Classical Heisenberg spins on the hcp lattice, with J₁, J₁′, J₂ and J₄

The infinite hcp lattice consists of the integer points (x, y, z) with x − y ≡ 0 mod 3 for even z and x − y ≡ 1 mod 3 for odd z, with metric R² = x² + xy + y² + 2z². Each site has a classical unit vector S in three dimensions, and H = Σ J Sᵢ·Sⱼ, counting each pair once, with couplings labelled by symmetry class.

class | R² | example | pairs per site
1 | 3 | (0,0,0) to (1,1,0), Δz = 0 | 3
1′ | 3 | (0,0,0) to (1,0,1), Δz = ±1 | 3
2 | 6 | (0,0,0) to (0,2,1) | 3
4 | 9 | (0,0,0) to (2,1,1), Δz = ±1 | 6

Bound the ground-state energy per site, E₀, for (J₁, J₁′, J₂, J₄) = (3, −1, 1, 1), (20, 17, −8, 7), (10, 4, 5, 2) and (4, 1, 1, 1).

Decimal bounds are rounded outwards (lower ones down, upper ones up). The field that saturates the spins is rounded up, and gaps come from the printed bounds.

The Luttinger–Tisza method relaxes |S| = 1 on every site to ⟨|S|²⟩ = 1 on average. The energy is then a quadratic form in Fourier modes, so E₀ ≥ min λ(k), where λ is the lowest eigenvalue of Λ = ½ Σ J e^(ik·r), summed over the separations r from one sublattice to another. Here k·r = ux + vy + wz, and the sublattices are those of (0,0,0) and (1,0,1). The nonzero upper entries are
Λ₁₁ = Λ₂₂ = J₁(cos(2u−v) + cos(u+v) + cos(u−2v))
Λ₁₂ = (1/2)J₁′(e^(i(u+w)) + e^(i(u−w)) + e^(i(−v+w)) + e^(i(−v−w)) + e^(i(−u+v+w)) + e^(i(−u+v−w))) + (1/2)J₂(e^(i(2u−2v+w)) + e^(i(2u−2v−w)) + e^(i(2v+w)) + e^(i(2v−w)) + e^(i(−2u+w)) + e^(i(−2u−w))) + (1/2)J₄(e^(i(3u−v+w)) + e^(i(3u−v−w)) + e^(i(2u+v+w)) + e^(i(2u+v−w)) + e^(i(u−3v+w)) + e^(i(u−3v−w)) + e^(i(−u−2v+w)) + e^(i(−u−2v−w)) + e^(i(−2u+3v+w)) + e^(i(−2u+3v−w)) + e^(i(−3u+2v+w)) + e^(i(−3u+2v−w)))

Symmetric points of the zone, with some exact eigenvalues, are:
k₁ = (0°, 0°, 0°): 3J₁ − 3J₁′ − 3J₂ − 6J₄, 3J₁ + 3J₁′ + 3J₂ + 6J₄
k₂ = (0°, 0°, 90°): 3J₁ (×2)
k₃ = (120°, 0°, 0°): −3J₁/2 (×2)
k₄ = (60°, −60°, 0°): 3J₂ − J₁ − J₁′ − 2J₄, J₁′ + 2J₄ − J₁ − 3J₂
k₅ = (120°, 0°, 90°): −3J₁/2 (×2)
k₆ = (120°, 60°, 90°): −J₁ (×2)

For (3, −1, 1, 1), in terms of each class's mean C = ⟨Sᵢ·Sⱼ⟩, the energy per site is E = 9C₁ − 3C₁′ + 3C₂ + 6C₄ ≥ −21. A squared sum of the spins a, b, c, … of a cluster is never negative, and averaging it over the cluster's symmetry images constrains these means. Brackets give the classes of its pairs. Elaborate squares can do better than simple ones, but are listed only where they match the best bound from λ.
On the 5-site cluster a (0,0,0), b (−1,2,0), c (1,0,1), d (2,1,1), e (0,2,1) [ab, cd, ce, de in class 1; ac, be in 1′; ae, bc in 2; ad, bd in 4], ⟨|a + b + c + 2d + e|²⟩ = 8 + 12C₁ + 4C₁′ + 4C₂ + 8C₄, so L₁ = 2 + 3C₁ + C₁′ + C₂ + 2C₄ ≥ 0.
On the regular octahedron a (0,0,0), b (1,1,0), c (−1,2,0), d (1,0,1), e (−1,1,1), f (0,2,1) [ab, ac, bc, de, df, ef in 1; ad, ae, bd, bf, ce, cf in 1′; af, be, cd in 2], ⟨|d + e + f − a − b − c|²⟩ = 6 + 12C₁ − 12C₁′ − 6C₂, so L₂ = 1 + 2C₁ − 2C₁′ − C₂ ≥ 0.
On the rectangle a (2,−1,0), b (0,0,0), c (2,1,1), d (0,2,1) [ab, cd in 1; ac, bd in 2; ad, bc in 4], ⟨|a + b + c + d|²⟩ = 4 + 4C₁ + 4C₂ + 4C₄, so L₃ = 1 + C₁ + C₂ + C₄ ≥ 0.
On (0,0,0), (−1,2,0), (2,1,1) [ab in 1; ac, bc in 4], L₄ = ⟨|a + b + c|²⟩ = 3 + 2C₁ + 4C₄ ≥ 0. So E + 81/11 = (3/11)L₁ + (18/11)L₂ + (48/11)L₃ + (3/11)L₄ ≥ 0.
In floating point, λ = 3, 9, −9/2, −5, −9/2, −3 at the symmetric points. The least found is −7, at k = (90°, 0°, 0°). A grid of N steps along each reciprocal period misses at most B(2π/N)²/8, where B sums bounds on Λ's second derivatives in those phases. With B = 121/3, the grids N = 8, 64, 8192 (refined only where needed, in interval arithmetic) each have the least λ = −7, and so prove E₀ ≥ −10.2, −7.049, −7.0001, in 0.9 s.
Coplanar spins at azimuth k·r + φ on the site at r (one φ for each sublattice), with k = (90°, 0°, 0°), φ = (0°, 0°), all at polar angle 90° (as whenever none is given), have C = (−1/3, 1/3, −1/3, −1/3) and E = −7. So −7.0001 ≤ E₀ ≤ −7. Relative to the size of the upper bound, the gaps were 200% (bonds), 5.2% (squares) and 0.0014% (Luttinger–Tisza, all from the grid and rounding). The lower bound used only ⟨|S|²⟩ = 1, so it holds for every mode. The uniform mode has eigenvalue 15, so at magnetization M, E ≥ −7.0001 + 22.0001M², and a field h ≥ 44.01, which adds −hM, saturates the spins.

For (20, 17, −8, 7), E = 60C₁ + 51C₁′ − 24C₂ + 42C₄ ≥ −177.
On the square a (0,0,0), b (1,1,0), c (−1,1,1), d (0,2,1) [ab, cd in 1; ac, bd in 1′; ad, bc in 2], ⟨|a − b + c − d|²⟩ = 4 − 4C₁ + 4C₁′ − 4C₂, so L₅ = 1 − C₁ + C₁′ − C₂ ≥ 0.
On the rhombus a (0,0,0), b (1,1,0), c (0,−1,1), d (1,0,1) [ab, cd in 1; ac, ad, bd in 1′; bc in 4], ⟨|a + b + c + d|²⟩ = 4 + 4C₁ + 6C₁′ + 2C₄, so L₆ = 2 + 2C₁ + 3C₁′ + C₄ ≥ 0.
On the tetrahedron a (0,0,0), b (1,1,0), c (−1,2,0), d (0,−1,1) [ab, ac, bc in 1; ad in 1′; bd, cd in 4], ⟨|a + b + c + d|²⟩ = 4 + 6C₁ + 2C₁′ + 4C₄, so L₇ = 2 + 3C₁ + C₁′ + 2C₄ ≥ 0. So E + 75 = (15/2)L₅ + 9L₆ + (33/2)L₇ + (33/2)(1 − C₂) ≥ 0.
Here λ = −9, 60, −30, −75, −30, −20 at the symmetric points. The least found is −75, at k₄.
Collinear spins with k = (120°, 60°, 0°), φ = (0°, −120°) have C = (−1/3, −1/3, 1, −1/3) and E = −75. So E₀ = −75. The gaps were 136% (bonds) and 0 (squares).

For (10, 4, 5, 2), E = 30C₁ + 12C₁′ + 15C₂ + 12C₄ ≥ −69.
On the regular tetrahedron a (2,−1,0), b (0,0,0), c (1,1,0), d (1,0,1) [ab, ac, bc in 1; ad, bd, cd in 1′], ⟨|a + b + c − d|²⟩ = 4 + 6C₁ − 6C₁′, so L₈ = 2 + 3C₁ − 3C₁′ ≥ 0.
On the sites of L₂, ⟨|a + b + c + d + e + f|²⟩ = 6 + 12C₁ + 12C₁′ + 6C₂, so L₉ = 1 + 2C₁ + 2C₁′ + C₂ ≥ 0.
On a (2,−1,0), b (0,0,0), c (1,1,0), d (2,1,1), e (0,2,1) [ab, ac, bc, de in 1; cd, ce in 1′; ad, be in 2; ae, bd in 4], L₁₀ = ⟨|a + b + c + d + e|²⟩ = 5 + 8C₁ + 4C₁′ + 4C₂ + 4C₄ ≥ 0. So E + 77/4 = 3L₃ + L₈ + 3L₉ + (9/4)L₁₀ ≥ 0.
Here λ = −9, 30, −15, −17, −15, −10 at the symmetric points. The least found is −17.9630, at k = (93.6°, −26.4°, 0°). With B = 1429/12, the grids N = 8, 64, 8192 have the least λ = −17.4853, −17.9629, −17.96296, and so prove E₀ ≥ −26.7, −18.11, −17.9630, in 1 s.
Coplanar spins with k = (93.6°, −26.4°, 0°), φ = (0°, −60°) have C = (−0.42611, 0.22195, −0.59168, 0.08601) and E ≤ −17.9629. So −17.9630 ≤ E₀ ≤ −17.9629. The gaps were 284% (bonds), 7.2% (squares) and 0.00056% (Luttinger–Tisza, all from the grid and rounding).

For (4, 1, 1, 1), E = 12C₁ + 3C₁′ + 3C₂ + 6C₄ ≥ −24. Better, E + 15/2 = (3/4)L₁ + (3/4)L₂ + (3/4)L₇ + (3/4)L₁₀ ≥ 0.
Here λ = 0, 12, −6, −4, −6, −4 at the symmetric points. The least found is −6.6311, at k = (103°, 0°, 0°). With B = 133/3, the grids N = 8, 64, 8192 have the least λ = −6.2426, −6.6225, −6.6311, and so prove E₀ ≥ −9.7, −6.676, −6.6312, in 1 s.
Coplanar spins with k = (103°, 0°, 0°), φ = (0°, 0°) have C = (−0.44957, 0.18337, −0.26586, −0.16481) and E ≤ −6.6311. So −6.6312 ≤ E₀ ≤ −6.6311. The gaps were 262% (bonds), 13% (squares) and 0.0015% (Luttinger–Tisza, all from the grid and rounding).